Order of two Bloch levels at M in a tetragonal lattice with space group P4

A particle in the infinite continuum has H = −∇² + V, with

V = −C₁ − C₂ − 0.5 C₃
C₁ = cos z
C₂ = cos x sin z + cos y sin z
C₃ = cos(2x + y) + cos(x − 2y)

The coordinates are the phases bᵢ·r of the cell's reciprocal basis, so ∇² = ∂x² + ∂y² + 1.5∂z², with energies in units of ħ²b₁²/2m. Reciprocal vectors G = (h, j, l) have integer entries, and |G|² = h² + j² + 1.5l².

At Bloch vector k = (1/2, 1/2, 0), sector A is odd under (x, y, z) → (−y, x, z). Sector B is even under (−y, x, z). Bound their lowest levels, E_A and E_B, and Δ = E_B − E_A.

Bounds are rounded outwards (lower ones down, upper ones up). Percentages and bounds on Δ come from the printed numbers.

Term by term V ≥ −(1×1 + 1×2 + 0.5×2) = −4, and subdividing the cell proves V ≥ v = −3.24.

Sector A has symmetrized waves of kinetic energy 0.5, 2, 2, …, of which 17 are needed.

function | kinetic energy t | mean square
f₁ = sin(x/2) sin(y/2) | 0.5 | 1/4
f₂ = sin(x/2) sin(y/2) cos z | 2 | 1/8
f₃ = sin(x/2) sin(y/2) sin z | 2 | 1/8
f₄ = cos(3x/2 + y/2) − cos(x/2 − 3y/2) | 2.5 | 1
f₅ = cos(3x/2 + y/2) cos z − cos(x/2 − 3y/2) cos z | 4 | 1/2
f₆ = cos(3x/2 + y/2) sin z − cos(x/2 − 3y/2) sin z | 4 | 1/2
f₇ = cos(3x/2 − y/2) sin z − cos(x/2 + 3y/2) sin z | 4 | 1/2
f₈ = sin(3x/2) sin(3y/2) | 4.5 | 1/4
f₉ = sin(3x/2) sin(3y/2) cos z | 6 | 1/8
f₁₀ = cos(5x/2 + y/2) − cos(x/2 − 5y/2) | 6.5 | 1
f₁₁ = sin(x/2) sin(y/2) cos 2z | 6.5 | 1/8
f₁₂ = sin(x/2) sin(y/2) sin 2z | 6.5 | 1/8
f₁₃ = cos(5x/2 + y/2) cos z − cos(x/2 − 5y/2) cos z | 8 | 1/2
f₁₄ = cos(5x/2 + 3y/2) − cos(3x/2 − 5y/2) | 8.5 | 1
f₁₅ = cos(3x/2 + y/2) sin 2z − cos(x/2 − 3y/2) sin 2z | 8.5 | 1/2
f₁₆ = cos(3x/2 − y/2) sin 2z − cos(x/2 + 3y/2) sin 2z | 8.5 | 1/2
f₁₇ = cos(5x/2 + 3y/2) cos z − cos(3x/2 − 5y/2) cos z | 10 | 1/2

C₁f₁ = f₂
C₂f₁ = −f₃ − (1/4) f₆ + (1/4) f₇
C₃f₁ = −(1/4) f₄ − (1/2) f₈ + (1/4) f₁₀ − (1/4) f₁₄
Vf₁ = −f₂ + f₃ + 0.125 f₄ + 0.25 f₆ − 0.25 f₇ + 0.25 f₈ − 0.125 f₁₀ + 0.125 f₁₄
C₁f₂ = (1/2) f₁ + (1/2) f₁₁
C₂f₂ = −(1/2) f₁₂ − (1/8) f₁₅ + (1/8) f₁₆
C₃f₂ = −(1/4) f₅ − (1/2) f₉ + (1/4) f₁₃ − (1/4) f₁₇
Vf₂ = −0.5 f₁ + 0.125 f₅ + 0.25 f₉ − 0.5 f₁₁ + 0.5 f₁₂ − 0.125 f₁₃ + 0.125 f₁₅ − 0.125 f₁₆ + 0.125 f₁₇

So f₁ has energy θ = 0.5, and squared couplings (after normalization) w₂ = 1²/2 = 0.5, w₃ = 1²/2 = 0.5, w₄ = 0.125²×4 = 0.0625, w₆ = 0.25²×2 = 0.125, w₇ = 0.25²×2 = 0.125, w₈ = 0.25² = 0.0625, w₁₀ = 0.125²×4 = 0.0625 and w₁₄ = 0.125²×4 = 0.0625. Orthogonal to f₁ and f₂, H ≥ t + v ≥ 2 − 3.24 = −1.24. So E = −1.55 is a lower bound if the Schur complement of H − E on f₁ and f₂ is nonnegative. Each other function lowers that by at most the product of its couplings over t + v − E, which leaves 1/4 × [[a, b], [b, c]], with
a = 2.05 − 0.5/0.31 − 0.0625/0.81 − 0.25/2.31 − 0.0625/2.81 − 0.0625/4.81 − 0.0625/6.81 ≥ 0.207
c = 1.775 − 0.03125/2.31 − 0.03125/4.31 − 0.25/4.81 − 0.03125/6.31 − 0.0625/6.81 − 0.03125/8.31 ≥ 1.684
b = −0.5
As a > 0 and ac ≥ b², E_A ≥ −1.55. From above, f₁ + u f₂ has energy (0.5 − u + u²)/(1 + 0.5 u²), and u = 0.56 gives E_A ≤ 0.22.

Sector B starts at t = 0.5, 2, 2, …, of which 17 are needed.

function | t | mean square
g₁ = cos(x/2) cos(y/2) | 0.5 | 1/4
g₂ = cos(x/2) cos(y/2) cos z | 2 | 1/8
g₃ = cos(x/2) cos(y/2) sin z | 2 | 1/8
g₄ = cos(3x/2 + y/2) + cos(x/2 − 3y/2) | 2.5 | 1
g₅ = cos(3x/2 + y/2) cos z + cos(x/2 − 3y/2) cos z | 4 | 1/2
g₆ = cos(3x/2 + y/2) sin z + cos(x/2 − 3y/2) sin z | 4 | 1/2
g₇ = cos(3x/2 − y/2) sin z + cos(x/2 + 3y/2) sin z | 4 | 1/2
g₈ = cos(3x/2) cos(3y/2) | 4.5 | 1/4
g₉ = cos(3x/2) cos(3y/2) cos z | 6 | 1/8
g₁₀ = cos(5x/2 + y/2) + cos(x/2 − 5y/2) | 6.5 | 1
g₁₁ = cos(x/2) cos(y/2) cos 2z | 6.5 | 1/8
g₁₂ = cos(x/2) cos(y/2) sin 2z | 6.5 | 1/8
g₁₃ = cos(5x/2 + y/2) cos z + cos(x/2 − 5y/2) cos z | 8 | 1/2
g₁₄ = cos(5x/2 + 3y/2) + cos(3x/2 − 5y/2) | 8.5 | 1
g₁₅ = cos(3x/2 + y/2) sin 2z + cos(x/2 − 3y/2) sin 2z | 8.5 | 1/2
g₁₆ = cos(3x/2 − y/2) sin 2z + cos(x/2 + 3y/2) sin 2z | 8.5 | 1/2
g₁₇ = cos(5x/2 + 3y/2) cos z + cos(3x/2 − 5y/2) cos z | 10 | 1/2

C₁g₁ = g₂
C₂g₁ = g₃ + (1/4) g₆ + (1/4) g₇
C₃g₁ = (1/4) g₄ + (1/2) g₈ + (1/4) g₁₀ + (1/4) g₁₄
Vg₁ = −g₂ − g₃ − 0.125 g₄ − 0.25 g₆ − 0.25 g₇ − 0.25 g₈ − 0.125 g₁₀ − 0.125 g₁₄
C₁g₂ = (1/2) g₁ + (1/2) g₁₁
C₂g₂ = (1/2) g₁₂ + (1/8) g₁₅ + (1/8) g₁₆
C₃g₂ = (1/4) g₅ + (1/2) g₉ + (1/4) g₁₃ + (1/4) g₁₇
Vg₂ = −0.5 g₁ − 0.125 g₅ − 0.25 g₉ − 0.5 g₁₁ − 0.5 g₁₂ − 0.125 g₁₃ − 0.125 g₁₅ − 0.125 g₁₆ − 0.125 g₁₇

Here θ = 0.5, and w₂ = 1²/2 = 0.5, w₃ = 1²/2 = 0.5, w₄ = 0.125²×4 = 0.0625, w₆ = 0.25²×2 = 0.125, w₇ = 0.25²×2 = 0.125, w₈ = 0.25² = 0.0625, w₁₀ = 0.125²×4 = 0.0625 and w₁₄ = 0.125²×4 = 0.0625. Keeping g₁ and g₂, with E = −1.55 below 2 − 3.24:
a = 2.05 − 0.5/0.31 − 0.0625/0.81 − 0.25/2.31 − 0.0625/2.81 − 0.0625/4.81 − 0.0625/6.81 ≥ 0.207
c = 1.775 − 0.03125/2.31 − 0.03125/4.31 − 0.25/4.81 − 0.03125/6.31 − 0.0625/6.81 − 0.03125/8.31 ≥ 1.684
b = −0.5
As a > 0 and ac ≥ b², E_B ≥ −1.55. From above, g₁ + u g₂ has energy (0.5 − u + u²)/(1 + 0.5 u²), and u = 0.56 gives E_B ≤ 0.22.

So far −1.77 ≤ Δ ≤ 1.77, which leaves the order open. Now let P project on a sector's n functions of least kinetic energy, listed above or not. Ritz's upper bound ignores the rest. Schur's lower bound keeps the couplings to them, but lowers V to −3.24 among them. Aronszajn's lowers W = V + 3.24 ≥ 0 to WP(PWP)⁻¹PW, and also bounds the second level, which Temple's inequality needs.

sector | n | Ritz (upper) | Schur | Aronszajn | Temple | (upper − best lower)/splitting | time
A | 1 | 0.50 | −1.74 | −1.46 | no bound | 1624% | 3 ms
A | 3 | 0.01 | −0.85 | −0.78 | no bound | 655% | 4 ms
A | 9 | −0.048 | −0.139 | −0.133 | −0.276 | 70% | 5 ms
A | 20 | −0.081 | −0.102 | −0.101 | −0.149 | 17% | 6 ms
A | 47 | −0.09400 | −0.09425 | −0.09424 | −0.09580 | 0.20% | 10 ms
A | 106 | −0.0941919 | −0.0941952 | −0.0941952 | −0.0942368 | 0.0027% | 24 ms
A | 239 | −0.09419480 | −0.09419481 | −0.09419481 | −0.09419483 | 8.3×10⁻⁶% | 0.1 s
B | 1 | 0.50 | −1.74 | −1.46 | no bound | 1624% | 3 ms
B | 3 | 0.01 | −0.97 | −0.86 | no bound | 721% | 4 ms
B | 9 | −0.13 | −0.29 | −0.27 | −0.47 | 116% | 4 ms
B | 20 | −0.195 | −0.225 | −0.222 | −0.301 | 22% | 5 ms
B | 47 | −0.21429 | −0.21497 | −0.21495 | −0.21958 | 0.55% | 9 ms
B | 106 | −0.2148473 | −0.2148518 | −0.2148518 | −0.2149148 | 0.0037% | 21 ms
B | 239 | −0.21485134 | −0.21485135 | −0.21485135 | −0.21485141 | 8.3×10⁻⁶% | 83 ms

Hence −0.12065655 ≤ Δ ≤ −0.12065653, and B is lower. Among all the levels at this k (uncertified), E_A is band 2 and E_B is band 1.

First-order perturbation theory gives Δ = 0, missing the splitting. Second order gives 0.5 − 1/1.5 − 0.0625/2 − 0.25/3.5 − 0.0625/4 − 0.0625/6 − 0.0625/8 ≈ −0.303 for A, which is provably too low, by about 173% of |Δ|. For B it gives 0.5 − 1/1.5 − 0.0625/2 − 0.25/3.5 − 0.0625/4 − 0.0625/6 − 0.0625/8 ≈ −0.303, which is provably too low, by about 73% of |Δ|.

Against E_B ≈ −0.2149, at n = 9 the Ritz value, −0.1379, is 0.0770 too high and the Schur bound, −0.2869, is 0.0720 too low. The omitted part of the state has mean kinetic energy 6.3 and mean potential −0.8 (uncertified), where the bound assumes −3.24. Giving every omitted function the least of their kinetic energies, 4.5, makes the Schur bound −0.4337, which multiplies its error by 3.0. Using the floor −4 instead makes the Schur bound −0.3569, which multiplies its error by 2.0.